Delsarte–Yudin and Cohn–Woo three-point bounds for 13 axes on ℝP⁴ with the Coulomb repulsion 1/r

N = 13 undirected axes in ℝ⁵ act as classical particles. Two at an angle θ have the distance r = sin θ. The energy E sums 1/r over all 78 pairs, and E₀ is its minimum.

Bounds are rounded outwards (lower ones down, upper ones up). The percentages that pairs and triples leave or close come from the printed bounds.

With t = cos²θ, a pair has f(t) = 1/(1 − t)^(1/2). The zonal polynomials of ℝP⁴ are P₁ = (5t − 1)/4, P₂ = (21t² − 14t + 1)/8, P₃ = (429t³ − 495t² + 135t − 5)/64, P₄ = (2431t⁴ − 4004t³ + 2002t² − 308t + 7)/128, … By the addition theorem, each structure factor S_k = 1 + (2/13) Σ_pairs P_k(t) is a sum of squares. For h = Σ c_k P_k,
E = 84.5 c₀ − 6.5 h(1) + Σ_pairs (f − h) + 6.5 Σ_(k≥1) c_k S_k,
so E₀ ≥ 84.5 c₀ − 6.5 h(1) if h ≤ f and c₁, c₂, … ≥ 0.

Where should h touch f? The uniform moments are ⟨t^j⟩ = 1/5, 3/35, … If S₁ to S_m vanished, a particle's 12 partners would have Σ t^j = 13⟨t^j⟩ − 1 = 8/5, 4/35, … up to j = m. Rule m, the Gauss or Radau quadrature for these sums, puts w partners at each root t of a polynomial. As f's derivatives are nonnegative, its Hermite interpolant there is an h ≤ f. Each has c_k ≥ 0, and proves E₀ ≥ 6.5 Σ w f. The last column is the rule's own 1 + Σ w P_(m+1)(t), which no real configuration can make negative. All entries are calculated from the unrounded t and w.
m | polynomial | t (w) | f(t) | lower bound | S_(m+1)
1 | 15t − 2 | 2/15 (12) | 1.074 | 83.785 | 0.26
At m = 2 the rule needs w = −10 at t = 0. Rule 1 has S₃ = 2.0, S₄ = 0.33, S₅ = 1.2, S₆ = 1.1, S₇ = 0.69, and nothing negative up to k = 12, so by duality those degrees add nothing.

The tangent at t = 0.15 is, to 5 decimals,
h = 1.08465 + 0.63803(t − 0.15)
= 0.98895 + 0.63803t
= 1.11655 + 0.51042 P₁.
Here f − h = (t − 0.15)² f⁽²⁾(ξ)/2 ≥ 0, h(1) = 1.627 and E₀ ≥ 83.77.

Rule 1 needs equiangular axes with Σ_z (x·z)(z·y) = (13/5) x·y. Among the 11 triangles on a pair, positive minus negative products of cosines would number (3/5)/√t = 1.6432, so 6.3216 would be positive, which isn't an integer. About one particle, each of its partners would see others at azimuthal cosines 0.267 (×6.322), −0.575 (×4.678), so (from the unrounded values) their structure factors on S³ would start 0, 0, 0.46, 0.14, 2.58, 1.63, −0.38, first negative at k = 7.

For three distinct particles x, y, z let u = x·y, v = x·z, p = y·z − uv and q = (1 − u²)(1 − v²). The zonal polynomials of the azimuths about x become Q₀ = 1, Q₁ = p, Q₂ = (4p² − q)/3, Q₃ = 2p³ − pq, Q₄ = (16p⁴ − 12p²q + q²)/5, Q₅ = (16p⁵ − 16p³q + 3pq²)/3, … Averaged over triples, for i, j of the parity of k, M_k[i, j] = 11⟨u^i v^j Q_k⟩ + ⟨u^(i+j) (1 − u²)^k⟩ is positive semidefinite, by the same addition theorem, and the Gram determinant requires q ≥ p². A semidefinite program adds this up to total degree D, and interval arithmetic verifies its bound.
D | moments | nearest shells t (w) with w > 0.06, uncertified | lower bound | seconds
8 | 14 | 0.13 (12) | no gain | 0.3
12 | 33 | 0.13 (12) | no gain | 0.5
16 | 63 | 0.002 (0.8), 0.14 (11.2) | 83.8345 | 0.6
20 | 107 | 0.01 (0.9), 0.14 (11.1) | 83.8348 | 4.5

The best of 1000 numerical descents has, numerically, 2 kinds of site (12 + 1). Its pairs lie at t = 0.032 (×6), 0.083 (×12), 0.117 (×12), 0.137 (×24), 0.151 (×12), 0.230 (×12), where f = 1.016, 1.044, 1.064, 1.076, 1.085, 1.140 (at the unrounded t). Its verified energy gives 83.8348 ≤ E₀ ≤ 83.9265. Random positions average 91.892, so the correlation energy (the amount that the upper bound saves) is 7.966. Pairs alone leave 1.8% of the correlation energy. Triples close 0% of that at D = 8, 0% at D = 12, 35.0% at D = 16 and 35.2% at D = 20, leaving 1.2%.

At D = 16 the gain over pairs (uncertified) falls to 56% without M₁ and 83% without M₂. It stays above 95% without any one of q ≥ p², M₀, M₃, M₄ and M₅. These tests don't cover the other constraints. At D = 20, S₁ to S₃ are 0, 0.30, 1.9 in the relaxed optimum (where 0 means under 10⁻⁴) and 0.0077, 0.34, 1.8 in the trial. On the trial, the certificate's slack comes from penalized triangles (30%), M₂ (21%), M₁ (18%), M₃ (16%), M₇ (14%) and smaller terms (1%). No pair's slack can exceed the gap, so interval bounds on it show that a ground state has every r ≥ 0.22.